Finite-size gap criteria for a 5-state chain with a matrix-product ground state

On an infinite chain with the states |0⟩, |1⟩, |2⟩, |3⟩, |4⟩, Ω has amplitudes ⋯A(s₁)A(s₂)⋯, where
A(0) = [[1,0,0], [0,1,0], [0,0,1]]
A(1) = [[0,1,0], [0,0,−1], [1,0,0]]
A(2) = [[0,0,1], [−2,0,0], [0,−2,0]]
A(3) = [[0,2,0], [0,0,−1], [−1,0,0]]
A(4) = [[0,0,1], [1,0,0], [0,1,0]]
In H = Σhᵢ, each h projects 2 adjacent sites on the kernel of their density matrix in Ω. Bound the bulk gap Δ.

All bounds are rounded outwards (lower ones down, upper ones up). The percentage width comes from the printed bounds.

The entries of A(s₁)A(s₂) give the 2-site states that occur in Ω:
(1,1): |00⟩ − 2|12⟩ + |14⟩ + |21⟩ − |23⟩ − 4|32⟩ + 2|34⟩ + |41⟩ − |43⟩
(1,2): |01⟩ + 2|03⟩ + |10⟩ − 2|22⟩ + |24⟩ + 2|30⟩ − 2|42⟩ + |44⟩
(1,3): |02⟩ + |04⟩ − |11⟩ − |13⟩ + |20⟩ − 2|31⟩ − 2|33⟩ + |40⟩
(2,1): −2|02⟩ + |04⟩ − |11⟩ + |13⟩ − 2|20⟩ − |31⟩ + |33⟩ + |40⟩
(2,2): |00⟩ + 2|12⟩ − |14⟩ − 2|21⟩ − 4|23⟩ + 2|32⟩ − |34⟩ + |41⟩ + 2|43⟩
(2,3): −|01⟩ − |03⟩ − |10⟩ − 2|22⟩ − 2|24⟩ − |30⟩ + |42⟩ + |44⟩
(3,1): |01⟩ − |03⟩ + |10⟩ + 4|22⟩ − 2|24⟩ − |30⟩ − 2|42⟩ + |44⟩
(3,2): −2|02⟩ + |04⟩ + |11⟩ + 2|13⟩ − 2|20⟩ − |31⟩ − 2|33⟩ + |40⟩
(3,3): |00⟩ + |12⟩ + |14⟩ + 2|21⟩ + 2|23⟩ − |32⟩ − |34⟩ − |41⟩ − |43⟩
They span 9 of 25 dimensions. Products of length 2 span all 3×3 matrices and 3 sites have exactly 9 zero-energy states. So on any longer stretch those differ only by their end indices, and Ω is the infinite chain's only one. The range of h is the orthogonal complement, spanned by these vectors:
|00⟩ − |12⟩ + |14⟩ + |32⟩; |00⟩ − |21⟩ + |23⟩ + |41⟩; |00⟩ + |32⟩ + |34⟩ − |43⟩; |00⟩ − |21⟩ + |34⟩ − 2|41⟩; |21⟩ + |34⟩ − |41⟩ + 2|43⟩; |00⟩ − |12⟩ − 2|14⟩ − |34⟩ − |43⟩
|01⟩ − |10⟩; |03⟩ − |30⟩; |03⟩ − |24⟩ − |44⟩; |01⟩ − |03⟩ + 2|10⟩ − |22⟩ − |30⟩ − |44⟩; 2|01⟩ + |10⟩ + 2|42⟩ + |44⟩
|02⟩ − |20⟩; |04⟩ − |40⟩; |04⟩ + 2|11⟩ − |13⟩ − |31⟩ + |33⟩; |02⟩ − |04⟩ + |11⟩ + |13⟩ − 2|31⟩ + |33⟩; |02⟩ + 2|04⟩ + |11⟩ + |13⟩ + |20⟩ + |31⟩ + |33⟩ + 2|40⟩

H² is H plus anticommutators, and only those of overlapping terms can be negative. Projectors obey {h₁,h₂} ≥ −c(h₁ + h₂), where c² is the largest eigenvalue x < 1 of h₁h₂. Its distinct blocks with such an x above 0:
On the 41 states connected to |000⟩ h₁ and h₂ have ranks 26 and 26; x = 0.870
On the 42 states connected to |001⟩ h₁ and h₂ have ranks 27 and 27; x = 0.796
On the 42 states connected to |002⟩ h₁ and h₂ have ranks 27 and 27; x = 0.841
So c ≤ 0.933: H² ≥ (1 − 2c)H has coefficient −0.866 and fails.

Finite-size criteria. Let εₘ be the least nonzero level of m consecutive terms. Here ε₃ ≥ 0.0742, so for weights wⱼ the translates of (Σwⱼhⱼ)² sum to at least ε₃(Σwⱼ)²H/3, by Cauchy–Schwarz. That sum counts the products of terms n apart with weight qₙ = Σwⱼwⱼ₊ₙ. Compared with q₁H², it lacks only products of commuting terms, which are ≥ 0, and h² = h bounds its excess.
Knabe's flat weights: w = (1, 1, 1), q = (3, 2, 1), so 2H² + H ≥ (3²/3)·0.0742H, which is empty unless ε₃ > 1/3.
Gosset and Mozgunov's j(m + 1 − j): w = (3, 4, 3), q = (34, 24, 9), so 24H² + 10H ≥ (10²/3)·0.0742H, which is empty unless ε₃ > 3/10.

The transfer map E(X) = ΣA(s)XA(s)ᵀ is [[1,5,2], [5,1,2], [2,5,1]] on X₁₁,X₂₂,X₃₃ and [[1,−3,−1], [5,1,0], [−1,−1,1]] on X₁₂,X₂₃,X₃₁ (likewise transposed). From (x + 4)(x + 1)(x − 8)(x³ − 3x² + 17x − 20)² = 0 its top eigenvalue is λ = 8, with left eigenvector L = diag(13, 15, 8) and right R = diag(1, 1, 1). The next in modulus is −4, so the correlation length is 1.44.

One site has density matrix [[12,0,0,0,0], [0,12,0,11,0], [0,0,35,0,−11], [0,11,0,25,0], [0,0,−11,0,12]]/96. A single mode Σₓe^(ikx)(Oₓ − ⟨O⟩)Ω is orthogonal to Ω, so Δ is at most its energy f/S, where f and S are the Fourier sums over all x of ⟨O₀†HOₓ⟩ and of the connected Cₓ = ⟨O₀†Oₓ⟩. Cₓ and S come from unrounded values. The 9 best distinct bounds from the |s⟩⟨t|, with k the best multiple of π/2 or π/3 for each O:
O | ⟨O⟩ | C₀, C₁, C₂ | f | k | S | Δ ≤
|2⟩⟨0| | 0 | 1/8, 35/768, 0.00906 | 0.0776 − 0.00411 cos k | 0 | 0.220 | 0.335
|2⟩⟨1| | 0 | 1/8, −35/1152, −0.00939 | 0.08029 − 0.01552 cos k | 2π/3 | 0.1625 | 0.542
|2⟩⟨2| | 35/96 | 0.232, −265/9216, 43/4608 | 0.2272 − 0.02367 cos k | π | 0.3236 | 0.776
|2⟩⟨3| | 0 | 25/96, −7/192, −23/1536 | 0.1563 − 0.01416 cos k | π/2 | 0.2949 | 0.531
|2⟩⟨4| | −11/96 | 0.112, −217/9216, 17/9216 | 0.07946 − 0.01443 cos k | π | 0.1607 | 0.585
|3⟩⟨0| | 0 | 1/8, 25/768, 37/18432 | 0.1028 − 0.002162 cos k | 0 | 0.1810 | 0.557
|3⟩⟨1| | 11/96 | 0.112, −47/3072, 1/256 | 0.105 − 0.00646 cos k | π | 0.156 | 0.715
|3⟩⟨3| | 25/96 | 0.193, −229/9216, 61/4608 | 0.2000 − 0.01620 cos k | π | 0.2957 | 0.732
|3⟩⟨4| | 0 | 1/8, −1/48, −3/256 | 0.1047 − 0.01806 cos k | π/2 | 0.1512 | 0.693
Optimizing a plane wave of one tensor B that replaces the A's on 1, 2, 3 sites (36, 180, 900 parameters, 8 s) gives Δ ≤ 0.106, 0.0872, 0.0845 at k = 5π/12, 19π/48, 19π/48.

The lower bounds from each length follow, but no length makes a finite-size criterion positive. A semidefinite program also finds a γ for which H² − γH splits into positive m-term pieces and positive distant products, so Δ ≥ γ.
m | largest matrix | εₘ ≥ | unknowns in the program | γ | seconds
2 | 42 | 0.0672 | 51 | fails (≈ −0.63) | 0.07
3 | 209 | 0.0742 | 2301 | 0.00284 | 7

So 0.00284 ≤ Δ ≤ 0.0845, a width of 97% of the upper bound.